Frustrated O(3) quantum rotors on the pyrochlore lattice

Each site of the infinite pyrochlore lattice (corner-sharing tetrahedra) has a unit vector n with 3 components, whose squared angular momentum L² has levels l(l + 1). A site has 6 neighbours.
H = ½ Σ L_i² + (3/2) Σ_⟨ij⟩ n_i·n_j.
Bound the ground-state energy per site, e.

Bounds are rounded outwards (lower ones down, upper ones up). Gaps come from the printed bounds.

Write the coupling as −(9/2)n·γn, where the matrix γ has −1/6 on bonds. Since (Σ n)² ≥ 0 on each tetrahedron, −1 ≤ γ ≤ 1/3, and dropping L² gives e ≥ −3/2. Next give each bond the share |γ_ij| of its ends' kinetic energy. Its ground state is rotation invariant, and there it is |γ_ij| times the pendulum L² − 9 cos θ, with cos θ = −n_i·n_j, which is tridiagonal on the zonal harmonics C_l, since cos θ C_l = ((l + 1)C_(l+1) + l C_(l−1))/(2l + 1). Its off-diagonal entries are negative, so putting any positive numbers in place of the C_l bounds it by the least ratio of a row's value to its C_l. Successive ratios C_l/C_(l−1) = 0.586, 0.36, 0.235, 0.163, 0.135, 1, 1, … give at least −5.281. The shares add up to ½ per site, so e ≥ −2.641.

Completing a square gives L_i² ≥ div F_i − F_i² for any tangent field F_i. For a matrix B = b(γ), let F_i be the part of (Bn)_i tangent to the sphere, and s = n_i·(Bn)_i. Then L_i² ≥ 2(B_ii − s) + s² − (Bn)_i², and s² − 2s ≥ −1. What is left of H is a quadratic form in unit vectors, which its extreme eigenvalue bounds, so
e ≥ tr b − 1/2 − ½ max(b² + 9γ),
with the trace taken per site and the maximum over −1 ≤ γ ≤ 1/3. Closed walks give tr γ² = 6/6² = 1/6, tr γ³ = −12/6³ = −1/18, tr γ⁴ = 78/6⁴, tr γ⁵ = −300/6⁵ and tr γ⁶ = 1512/6⁶, while tr γ = 0.
b = 1.48 − 2.07γ has tr b = 1.48 and b² + 9γ = 2.1904 + 2.8728γ + 4.2849γ² ≤ 3.625, so e ≥ −0.833.
b = 1.74 − 2.75γ − 1.16γ² has tr b ≈ 1.54667 and b² + 9γ = 3.0276 − 0.57γ + 3.5257γ² + 6.38γ³ + 1.3456γ⁴ ≤ 3.483, so e ≥ −0.695.
b = 1.81 − 2.7γ − 1.81γ² − 0.83γ³ has tr b ≈ 1.55444 and b² + 9γ = 3.2761 − 0.774γ + 0.7378γ² + 6.7694γ³ + 7.7581γ⁴ + 3.0046γ⁵ + 0.6889γ⁶ ≤ 3.461, so e ≥ −0.677.
The spherical model's b = √(3.412 − 9γ) has tr b ≥ 1.5462 by Gauss quadrature, so e ≥ −0.660.

From above, independent rotors with |ψ|² = exp(κ cos θ), about axes that sum to zero on each tetrahedron, have ⟨cos θ⟩ = m(κ) = coth κ − 1/κ and energy ¼κm − (3/2)m². At κ = 2.6, m = 0.6265 and e ≤ −0.181. Let |ψ|² be the distribution of the directions of Gaussian vectors, each component with covariance R = (3 + 0.84 − 9γ)^(−1/2). Their correlation ρ ≤ −0.1725 across bonds gives ⟨n_i·n_j⟩ = (8/(3π))ρ ₂F₁(½, ½; 5/2; ρ²) ≤ −0.1468. The kinetic energy is ⅛ of the Fisher information under rotations, which forgetting the lengths can't raise. So it is at most ¾(R_ii (R⁻¹)_ii − 1) ≤ 0.2314, and e ≤ 0.2314 − 9/2 × 0.1468 ≤ −0.429.

The table collects the lower bounds, by the degree of b. Gaps to −0.429 are relative to the best trial state's |e|, 0.429.
method | e ≥ | gap | seconds
single bonds | −2.641 | 516% | –
degree 1 | −0.833 | 94% | 0.006
degree 2 | −0.695 | 62% | 0.009
degree 3 | −0.677 | 58% | 0.02
degree 5 | −0.662 | 54% | 0.04
degree 8 | −0.660 | 54% | 0.09
square root | −0.660 | 54% | 0.1
So −0.660 ≤ e ≤ −0.429. Second-order perturbation theory gives −(3 × 9/4)/6 ≈ −1.125, below the proved floor.

With the coupling scaled, and the better lower bound's gap relative to the size of the upper bound:
factor | e ≥ (bonds) | e ≥ (square root) | e ≤ | state | gap
1/8 | −0.0989 | −0.0221 | −0.0114 | Gaussian | 94%
1/4 | −0.342 | −0.076 | −0.041 | Gaussian | 85%
1/2 | −1.018 | −0.236 | −0.140 | Gaussian | 69%
2 | −6.27 | −1.69 | −1.18 | Gaussian | 43%
4 | −14.03 | −4.01 | −2.92 | product | 37%
16 | −63.81 | −19.67 | −17.44 | product | 13%